Weighted cluster bounds for the Kondo–Heisenberg model on a two-dimensional net with triangles, four-rings, pentagons and three sites per cell at n = 11/9

Spin-½ electrons move on an infinite two-dimensional lattice with sites A, B and C in each cell. Each site i also has a localized spin ½, labelled i′. Each cell's bonds, with the far end's cell offset in brackets, are of four types:
  α: A–B
  β: B–C, B–C(1,1)
  γ: A–B(1,0), B–A(0,1)
  δ: A–A(1,1)
Coordination numbers are 5 for A and B, and 2 for C.

  H = Σ_bonds [−t T_ij + J′ S_i′·S_j′] + Σ_sites J_K S_i·S_i′,

with T_ij = Σ_σ (c†_iσ c_jσ + h.c.), n_i = n_i↑ + n_i↓ and S_i the spin at i. Here t = 1, J′ = 1 and J_K = 0.5. There are n = 11/9 electrons per site, or 11/3 per cell, and e is the ground-state energy per site. How well do clusters of 2 to 5 sites bound e from below?

Bounds are rounded outwards (lower ones down, upper ones up), and levels are rounded down unless marked “about”; a tiny safety margin can shift even round values. Unless stated otherwise, gaps and percentages come from the printed numbers.

Single bonds. Sharing each site's terms equally among its bonds writes H − μ Σ n_i, with μ = 3.2, as a sum of two-site operators h.
  α, 1 per cell (1 = A, 2 = B): h = −T_12 + S_1′·S_2′ + 0.1(S_1·S_1′ + S_2·S_2′) − 0.64(n_1 + n_2). With N = 0 to 4 electrons the lowest levels are −0.75, −0.915 − 0.05√871 ≥ −2.3907, −4.0313, −2.195 − 0.05√871 ≥ −3.6707 and −3.31.
  β, 2 per cell (1 = B, 2 = C): h = −T_12 + S_1′·S_2′ + 0.1 S_1·S_1′ + 0.25 S_2·S_2′ − 0.64 n_1 − 1.6 n_2. The levels are −0.75, −2.9856, −5.2116, −5.2208 and −5.23.
  γ, 2 per cell (1 = A, 2 = B): the same h as α.
  δ, 1 per cell (1 = A, 2 = A): the same h as α.
A cell has ⟨Σ n_i⟩ = 11/3, so e ≥ [−4.0313 + 2 × (−5.23) + 2 × (−4.0313) − 4.0313 + 3.2 × 11/3]/3 ≥ −4.9507.

Upper bounds come from trial states. Uncorrelated sites, filled at random so as to minimize just the on-site terms, have energy −7/24. A Fermi sea among frozen local spins (a net spin of 0.10 per site) gives e ≤ −1.9593. Separate strips holding 5/6 of the bonds, in matrix-product states of bond dimension 120, give e ≤ −1.9083. A gap is the distance from a lower bound to −1.9593, relative to the energy −7/24 + 1.9593 ≈ 1.6676 gained over the uncorrelated sites.

Anderson's clusters. Averaging a ground state over the lattice's symmetries keeps its energy and gives equivalent terms equal means. So if a cluster operator h has the same total coefficient, for each type of term, as one cell of H − μ Σ n_i, then 3e − (11/3)μ = ⟨h⟩, which is at least the lowest level λ of h over all sectors of particle number and Sᶻ. Each bound has its own best μ, and a cluster's means refer to a mixture of the lowest states of h with the right density. Several clusters (I, II, …) may share h, and then their λ add. In equal sharing, each of them counts once for every symmetric copy that it has per cell. The table gives the lower bound on e when each total is shared equally, and when the shares are optimized. Sites are named by position, so B10 is site B of cell (1,0).
row | sites | shape | bonds | largest sector | equal weights | optimized | gap | seconds
(a) | A00 B10 A11; A00 B00 C00 | triangle; path | 2γ 1δ; 1α 1β | 56 | −3.3541 | −3.0888 | 68% | 0.2
(b) | A00 B10 C10 A11; A00 B00 B10 A11 | triangle, one dangling site; triangle, one dangling site | 1β 2γ 1δ; 1α 2γ 1δ | 346 | −3.5679 | −3.2376 | 77% | 1
(c) | A00 B10 C10 A11; A00 B00 B11 C11 | triangle, one dangling site; path | 1β 2γ 1δ; 1α 2β | 346 | −3.3024 | −2.9481 | 59% | 1
(d) | A00 A10 B10 C10 A11 | triangle, two dangling sites | 1α 1β 2γ 1δ | 2252 | −3.1259 | −2.9418 | 59% | 2
With equal weights (b) loses to some smaller cluster. Optimized, (a) with 3 sites beats every equal-weight row.

Number the sites as listed, from 1. Row (a) has bonds γ 12 23, δ 13 in I and α 12, β 23 in II. Its optimized weights, at μ = 1.76, round to
  h on I = −2(T_12 + T_23)/2 − T_13 + 2(S_1′·S_2′ + S_2′·S_3′)/2 + S_1′·S_3′ − 2(n_1 + n_3)/2 − n_2.
  h on II = −T_12 − 2 T_23 + 0.5 S_1·S_1′ + 0.5 S_2·S_2′ + 0.5 S_3·S_3′ + S_1′·S_2′ + 2 S_2′·S_3′ + 0.24 n_1 − 0.76 n_2 − 1.76 n_3.
With 0, 1, 2, … electrons the lowest levels are about −0.75, −3.75, −6.750, −6.750, −6.750, −6.750, −6.750 on I; −1.62, −5.10, −8.49, −8.970, −8.970, −7.69, −6.18 on II. The proved minima give e ≥ [−6.7501 − 8.9697 + 1.76 × 11/3]/3 ≥ −3.0889. Keeping more decimals of the minima gives −3.0888.

Row (c) has bonds β 23, γ 12 24, δ 14 in I and α 12, β 24 34 in II. Its optimized weights, at μ = 1.86, round to
  h on I = −2(T_12 + T_24)/2 − T_14 + 2(S_1′·S_2′ + S_2′·S_4′)/2 + S_1′·S_4′ − 2(n_1 + n_4)/2 − n_2.
  h on II = −T_12 − 1.3 T_24 − 0.7 T_34 + 0.5 S_1·S_1′ + 0.34 S_2·S_2′ + 0.16 S_3·S_3′ + 0.5 S_4·S_4′ + S_1′·S_2′ + 1.49 S_2′·S_4′ + 0.51 S_3′·S_4′ + 0.14 n_1 − 0.56 n_2 − 0.3 n_3 − 1.86 n_4.
The levels are about −0.75, −3.75, −6.750, −6.750, −6.750, −6.750, −6.750, −6.750, −6.750 on I; −1.50, −4.43, −7.30, −8.12, −8.919, −8.913, −8.906, −7.81, −6.66 on II. The proved minima give e ≥ [−6.7501 − 8.9194 + 1.86 × 11/3]/3 ≥ −2.9499. A separate certificate, not shown, has less rounded coefficients, and its own minima over all particle numbers give −2.9481.

Row (d) has bonds α 23, β 34, γ 13 35, δ 15. In its certificate, at μ = 1.51, h is the sum over rows of the coefficient times the average of the operators.
operators | equal share | mean at equal shares (uncertified) | optimized coefficient, rounded
S_i·S_i′ on A, total 0.5:
  S_1·S_1′, S_5·S_5′ | 2/3 | −0.02 | 0.55
  S_2·S_2′ | 1/3 | −0.01 | −0.05
n_i on A, total −1.51:
  n_1, n_5 | 2/3 | 0.88 | −1.98
  n_2 | 1/3 | 1.73 | 0.47
The terms that leave no choice add −T_23 − 2 T_34 − 2(T_13 + T_35)/2 − T_15 + 0.5 S_3·S_3′ + 0.5 S_4·S_4′ + S_2′·S_3′ + 2 S_3′·S_4′ + 2(S_1′·S_3′ + S_3′·S_5′)/2 + S_1′·S_5′ − 1.51 n_3 − 1.51 n_4.
The levels are about −2.37, −6.54, −10.70, −12.58, −14.368, −14.365, −14.360, −14.344, −14.329, −12.89, −11.43. The proved minimum gives e ≥ [−14.3677 + 1.51 × 11/3]/3 ≥ −2.9437. A separate certificate with less rounded coefficients gives −2.9418. Equal weights let ⟨n_2⟩ exceed ⟨n_1⟩ by 0.85, and the optimum brings both to about 0.93.

Reweighting (d) gains 0.1841, or 16% of its gap at equal weights. By the unrounded bounds of separate runs, reweighting only n_i gives 94% of that gain and only S_i·S_i′ gives under 1%.

The gap 0.9825 of (d) splits among the terms of H by the difference of their uncertified means:
term | coefficient per site | mean in the bound | in the best trial state | part of the gap
T_ij on α bonds | −1/3 | 1.2655 | 0.8208 | 0.1482
T_ij on β bonds | −2/3 | 1.1754 | 0.9357 | 0.1598
T_ij on γ bonds | −2/3 | 0.4958 | 0.6347 | −0.0926
T_ij on δ bonds | −1/3 | 1.8172 | 0.8402 | 0.3257
S_i′·S_j′ on α bonds | 1/3 | −0.2538 | −0.2027 | 0.0170
S_i′·S_j′ on β bonds | 2/3 | −0.6792 | −0.2463 | 0.2886
S_i′·S_j′ on γ bonds | 2/3 | −0.0013 | −0.1719 | −0.1137
S_i′·S_j′ on δ bonds | 1/3 | −0.7424 | −0.0064 | 0.2453
Three smaller terms, not listed, make up 0.0040. These approximate parts add up to 0.9823.

Result: −2.9418 ≤ e ≤ −1.9593, a gap of 59%. The lower bound comes from the separate certificate for row (d).